A one-dimensional cluster A₂B₂C with contact forces

The real line holds two bosons A of mass 1, two bosons B of mass 1 and one particle C of mass 1. H = Σpᵢ²/2mᵢ + Σgᵢⱼδ(xᵢ − xⱼ) over ten pairs (ħ = 1), where g(AA) = −2, g(AB) = −2, g(AC) = −1, g(BB) = −3 and g(BC) = −2. Is A₂B₂C stable, and where is the bottom E of its spectrum?

Decimal bounds, including those on the margin of stability, are rounded outwards (lower ones down, upper ones up). Percentages come from the printed bounds.

A pair of reduced mass μ has the cusp exp(−κ|x|), with κ = −μg: κ(AA) = 2 × 1/2 = 1, κ(AB) = 2 × 1/2 = 1, κ(AC) = 1 × 1/2 = 1/2, κ(BB) = 3 × 1/2 = 3/2 and κ(BC) = 2 × 1/2 = 1. So A₂ is bound at −½ × 1 × 2 = −1, AB is bound at −½ × 1 × 2 = −1, AC is bound at −½ × 1/2 × 1 = −1/4, B₂ is bound at −½ × 3/2 × 3 = −9/4 and BC is bound at −½ × 1 × 2 = −1.

Hall–Post: the internal kinetic energy is the sum of the pairs' relative ones with weights (mᵢ + mⱼ)/5, and each weight divides that pair's energy. That gives E ≥ −1/(2/5) − 4 × 1/(2/5) − 2 × (1/4)/(2/5) − (9/4)/(2/5) − 2 × 1/(2/5) = −195/8 = −24.3750.

Barta: E is at least the least Hψ/ψ of any positive ψ. The product ψ of the ten cusps cancels every δ, and decays in each gap at the rate a = Σκ of the pairs spanning it. With vᵢ = −∂ᵢ ln ψ/mᵢ, the 16 orderings up to reflection have
ordering | a | v | Hψ/ψ = −Σ½mv² | probability, rounded to sum to 1
AABBC | 7/2, 5, 11/2, 3 | −7/2, −3/2, −1/2, 5/2, 3 | −15 | 0.1027
AABCB | 7/2, 5, 11/2, 9/2 | −7/2, −3/2, −1/2, 1, 9/2 | −18 | 0.0685
AACBB | 7/2, 5, 6, 9/2 | −7/2, −3/2, −1, 3/2, 9/2 | −19 | 0.0628
ABABC | 7/2, 6, 11/2, 3 | −7/2, −5/2, 1/2, 5/2, 3 | −17 | 0.0856
ABACB | 7/2, 6, 11/2, 9/2 | −7/2, −5/2, 1/2, 1, 9/2 | −20 | 0.0570
ABBAC | 7/2, 6, 11/2, 3 | −7/2, −5/2, 1/2, 5/2, 3 | −17 | 0.0856
ABBCA | 7/2, 6, 11/2, 7/2 | −7/2, −5/2, 1/2, 2, 7/2 | −35/2 | 0.0734
ABCAB | 7/2, 6, 6, 9/2 | −7/2, −5/2, 0, 3/2, 9/2 | −41/2 | 0.0523
ABCBA | 7/2, 6, 6, 7/2 | −7/2, −5/2, 0, 5/2, 7/2 | −37/2 | 0.0336
ACABB | 7/2, 11/2, 6, 9/2 | −7/2, −2, −1/2, 3/2, 9/2 | −39/2 | 0.0570
ACBAB | 7/2, 11/2, 6, 9/2 | −7/2, −2, −1/2, 3/2, 9/2 | −39/2 | 0.0570
BAABC | 9/2, 6, 11/2, 3 | −9/2, −3/2, 1/2, 5/2, 3 | −19 | 0.0666
BAACB | 9/2, 6, 11/2, 9/2 | −9/2, −3/2, 1/2, 1, 9/2 | −22 | 0.0444
BABAC | 9/2, 6, 11/2, 3 | −9/2, −3/2, 1/2, 5/2, 3 | −19 | 0.0666
BACAB | 9/2, 6, 6, 9/2 | −9/2, −3/2, 0, 3/2, 9/2 | −45/2 | 0.0203
BBAAC | 9/2, 6, 11/2, 3 | −9/2, −3/2, 1/2, 5/2, 3 | −19 | 0.0666
The least value, in BACAB, proves E ≥ −45/2 = −22.5000. The probabilities go as 1/Πa, halved for ABCBA and BACAB with no separate mirror image, and averaging with their unrounded values gives E ≤ −18.4484.

The v need not be a gradient. Squaring ∂ᵢ + mᵢvᵢ proves E ≥ −max Σ½mv² whenever the separation speeds of two neighbours, before and after their exchange, add up to at least −2g: 4 for AA, 4 for AB, 2 for AC, 6 for BB and 4 for BC. The optimum rounds to this, with v reversed and negated in mirror images.
ordering | v | Σ½mv²
AABBC | −3.81, −1.81, −0.46, 2.54, 3.55 | 18.52895
AABCB | −3.67, −1.67, −0.35, 1.36, 4.35 | 18.5762
AACBB | −3.51, −1.51, −0.85, 1.44, 4.44 | 18.55495
ABABC | −3.77, −2.33, 0.32, 2.4, 3.4 | 18.5321
ABACB | −3.63, −2.2, 0.48, 1.18, 4.18 | 18.55605
ABBAC | −3.8, −2.44, 0.56, 2.48, 3.2 | 18.5488
ABBCA | −3.73, −2.47, 0.53, 2.19, 3.47 | 18.56585
ABCAB | −3.55, −2.21, 0.14, 1.44, 4.17 | 18.48435
ABCBA | −3.61, −2.34, 0, 2.34, 3.61 | 18.5077
ACABB | −3.36, −1.92, −0.58, 1.44, 4.44 | 18.5498
ACBAB | −3.42, −2.06, −0.41, 1.57, 4.31 | 18.57455
BAABC | −4.24, −1.68, 0.32, 2.31, 3.3 | 18.56425
BAACB | −4.09, −1.52, 0.48, 1.07, 4.08 | 18.5301
BABAC | −4.31, −1.67, 0.44, 2.45, 3.09 | 18.5546
BACAB | −4.07, −1.41, 0, 1.41, 4.07 | 18.553
BBAAC | −4.45, −1.45, 0.44, 2.44, 3 | 18.5261
In AABBC, for instance, AA has 2 × 2 = 4, AB has 1.35 + 2.65 = 4 with ABABC, BB has 2 × 3 = 6 and BC has 1.01 + 2.99 = 4 with AABCB. Hence E ≥ −18.5762.

For an upper bound, let the rate in a gap depend freely on the two groups that it separates: a = 3.6 for A–AB₂C, 4.3 for B–A₂BC, 3.2 for C–A₂B₂, 5.2 for A₂–B₂C, 6 for AB–ABC, 5.6 for AC–AB₂, 5.9 for B₂–A₂C and 5.6 for BC–A₂B.
ordering | probability, rounded to sum to 1 | v | Σ½mv² | contacts Σga
AABBC | 0.0922 | −3.6, −1.6, −0.4, 2.4, 3.2 | 15.84 | −7.2 − 10.4 − 16.8 − 6.4 = −40.8
AABCB | 0.0686 | −3.6, −1.6, −0.4, 1.3, 4.3 | 17.93 | −7.2 − 10.4 − 11.2 − 8.6 = −37.4
AACBB | 0.0652 | −3.6, −1.6, −0.7, 1.6, 4.3 | 18.53 | −7.2 − 5.2 − 11.8 − 12.9 = −37.1
ABABC | 0.0799 | −3.6, −2.4, 0.4, 2.4, 3.2 | 17.44 | −7.2 − 12 − 11.2 − 6.4 = −36.8
ABACB | 0.0595 | −3.6, −2.4, 0.4, 1.3, 4.3 | 19.53 | −7.2 − 12 − 5.6 − 8.6 = −33.4
ABBAC | 0.0799 | −3.6, −2.4, 0.4, 2.4, 3.2 | 17.44 | −7.2 − 18 − 11.2 − 3.2 = −39.6
ABBCA | 0.0711 | −3.6, −2.4, 0.4, 2, 3.6 | 17.92 | −7.2 − 18 − 11.2 − 3.6 = −40
ABCAB | 0.0555 | −3.6, −2.4, 0, 1.7, 4.3 | 20.05 | −7.2 − 12 − 6 − 8.6 = −33.8
ABCBA | 0.0332 | −3.6, −2.4, 0, 2.4, 3.6 | 18.72 | −7.2 − 12 − 12 − 7.2 = −38.4
ACABB | 0.0605 | −3.6, −2, −0.3, 1.6, 4.3 | 19.05 | −3.6 − 5.6 − 11.8 − 12.9 = −33.9
ACBAB | 0.0595 | −3.6, −2, −0.4, 1.7, 4.3 | 19.25 | −3.6 − 11.2 − 12 − 8.6 = −35.4
BAABC | 0.0669 | −4.3, −1.7, 0.4, 2.4, 3.2 | 18.77 | −8.6 − 12 − 11.2 − 6.4 = −38.2
BAACB | 0.0498 | −4.3, −1.7, 0.4, 1.3, 4.3 | 20.86 | −8.6 − 12 − 5.6 − 8.6 = −34.8
BABAC | 0.0669 | −4.3, −1.7, 0.4, 2.4, 3.2 | 18.77 | −8.6 − 12 − 11.2 − 3.2 = −35
BACAB | 0.0232 | −4.3, −1.7, 0, 1.7, 4.3 | 21.38 | −8.6 − 6 − 6 − 8.6 = −29.2
BBAAC | 0.0681 | −4.3, −1.6, 0.3, 2.4, 3.2 | 18.57 | −12.9 − 11.8 − 11.2 − 3.2 = −39.1
The unrounded entries give E ≤ −18.4951, and sums of 3, 8 and 24 such functions, with identical particles told apart and then symmetrized, give −18.5037, −18.5132 and −18.5164 (2.5 s).

Against E ≤ −18.5164, relative gaps are 32% for Hall–Post, 22% for Barta and 0.16% for the unrounded v, whose bound is −18.5453 (50 ms). Uncertified, the optimum's multipliers (and the trial state) give probability 0.082 (0.088) to AABBC, 0.077 (0.079) to ABBAC and 0.076 (0.079) to ABABC, the trial state's three likeliest orderings, while ⟨δ⟩ is 1.87 (1.87) for AA, 1.96 (1.96) for AB, 1.60 (1.62) for AC, 2.29 (2.28) for BB and 1.89 (1.88) for BC.

The same bound on the fragments gives thresholds of at least −11.8593 for C + A₂B₂, at least −10.3337 for A + AB₂C, at least −7.1453 for B + A₂BC, at least −6.5468 for A₂ + B₂C, at least −5.7968 for AC + AB₂, −5 for BC + A₂B, at least −4.1332 for B₂ + A₂C and at least −3.8728 for AB + ABC. So A₂B₂C is stable, by at least 6.6571, or about 36% of |E|.